The best order of 7 unequal line charges in a quartic well

7 classical particles move on the x axis: 1 of kind A (charge q = 2, trap energy 0.5x⁴), 3 of kind B (charge q = 3, trap energy 0.75x⁴), 2 of kind C (charge q = 4, trap energy x⁴) and 1 of kind D (charge q = 9, trap energy 2.25x⁴). A pair at distance r adds −qq′ ln r. Find the order in the ground state, and enclose its energy E₀.

Bounds, including the cost of other orders, are rounded outwards (lower ones down, upper ones up), and the closest rival's energy down and its slack up. Percentages come from the printed bounds.

In a fixed order each pair energy is convex in x′ − x, so it lies above its tangent at trial positions, a constant force qq′/r. The particles then decouple. With G the net force on one from the others, minimizing qx⁴/4 − Gx gives E ≥ E_trial − Σ [qx⁴/4 − Gx + ¾(G⁴/q)^(1/3)] for that whole order. Take CCBBABD at −2.378, −1.717, −1.043, −0.331, 0.339, 0.98, 2.024. For each later particle, a row gives the distance, the pair energy and the force on that particle.
C₁ | 0.661, 6.624023, 24.2057 | 1.335, −3.467176, 8.9888 | 2.047, −8.596504, 5.8622 | 2.717, −7.996227, 2.9444 | 3.358, −14.536147, 3.5736 | 4.402, −53.354123, 8.1781
C₂ | 0.674, 4.734302, 17.8042 | 1.386, −3.917063, 8.658 | 2.056, −5.766099, 3.8911 | 2.697, −11.905681, 4.4494 | 3.741, −47.496706, 9.6231
B₃ | 0.712, 3.057096, 12.6404 | 1.382, −1.94119, 4.3415 | 2.023, −6.341234, 4.4488 | 3.067, −30.258897, 8.8034
B₄ | 0.67, 2.402865, 8.9552 | 1.311, −2.437112, 6.865 | 2.355, −23.1266, 11.465
A₅ | 0.641, 2.668355, 9.3604 | 1.685, −9.39178, 10.6825
B₆ | 1.044, −1.162606, 25.8621
particle | G | qx³ | slack
C₁ | −53.7528 | −53.7893 | 9.8×10⁻⁶
C₂ | −20.2201 | −20.2475 | 1.1×10⁻⁵
B₃ | −3.4411 | −3.4039 | 7.1×10⁻⁵
B₄ | −0.1246 | −0.1088 | 0.00012
A₅ | 0.0893 | 0.0779 | 9.1×10⁻⁵
B₆ | 2.8351 | 2.8236 | 7.7×10⁻⁶
D₇ | 74.6142 | 74.6232 | 3.7×10⁻⁷
The rows' pair energies sum to −81.326154 − 64.351247 − 35.484225 − 23.160847 − 6.723425 − 1.162606, and the trap adds 80.023239. The minimum for CCBBABD is therefore in [−132.18558, −132.18526].

trial for CCBBABD | lower | upper | gap/(Σ_pairs qq′)
equal spacing 0.7 from −2.4, matched to the equilibrium | −165 | −126 | 12%
equilibrium rounded to 0.1 | −134.4 | −131.9 | 0.78%
equilibrium rounded to 0.01 | −132.195 | −132.182 | 0.0041%
equilibrium rounded to 0.001 | −132.18558 | −132.18526 | 0.00010%
Here Σ_pairs qq′ = 320.

The closest rival, CCBABBD, taken at −2.377, −1.716, −1.045, −0.442, 0.223, 0.978, 2.025, has the unbalanced forces 0.002, −0.012, 0.025, −0.007, −0.013, 0.032, −0.07, so it can't go below its energy less its slack, −132.1465 − 0.0004 = −132.1469. Certifying all 210 orders (up to reflection) at their equilibria, in interval arithmetic, took 0.2 s. The table has the lowest 14 and the highest two.
rank | order | spacings | E, at least
1 | CCBBABD | 0.66, 0.67, 0.71, 0.67, 0.64, 1.04 | −132.18529
2 | CCBABBD | 0.66, 0.67, 0.60, 0.66, 0.76, 1.05 | −132.1465
3 | CCBBBAD | 0.66, 0.67, 0.72, 0.79, 0.63, 0.94 | −132.082
4 | CCABBBD | 0.66, 0.58, 0.58, 0.78, 0.76, 1.05 | −131.975
5 | CBCBABD | 0.59, 0.65, 0.80, 0.68, 0.64, 1.05 | −131.892
6 | BCCBABD | 0.58, 0.73, 0.81, 0.68, 0.64, 1.05 | −131.868
7 | CBCABBD | 0.59, 0.65, 0.69, 0.67, 0.76, 1.05 | −131.864
8 | BCCABBD | 0.58, 0.72, 0.69, 0.67, 0.76, 1.05 | −131.840
9 | CBCBBAD | 0.59, 0.65, 0.81, 0.79, 0.63, 0.94 | −131.785
10 | BCCBBAD | 0.59, 0.73, 0.81, 0.79, 0.63, 0.94 | −131.761
11 | ACCBBBD | 0.51, 0.69, 0.76, 0.79, 0.76, 1.05 | −131.669
12 | CACBBBD | 0.51, 0.54, 0.76, 0.79, 0.76, 1.05 | −131.618
13 | CBBBACD | 0.58, 0.57, 0.67, 0.67, 0.77, 1.15 | −131.614
14 | BCBBACD | 0.58, 0.64, 0.67, 0.67, 0.77, 1.15 | −131.604
209 | ABCDCBB | 0.45, 0.62, 1.32, 1.42, 0.65, 0.52 | −120.30
210 | BACDCBB | 0.44, 0.54, 1.32, 1.42, 0.65, 0.52 | −120.26
The first equilibrium's energy is at most −132.18528. So −132.18529 ≤ E₀ ≤ −132.18528, and the ground state is CCBBABD. Any inequivalent order costs at least 0.038 more, about 0.012% of Σ_pairs qq′.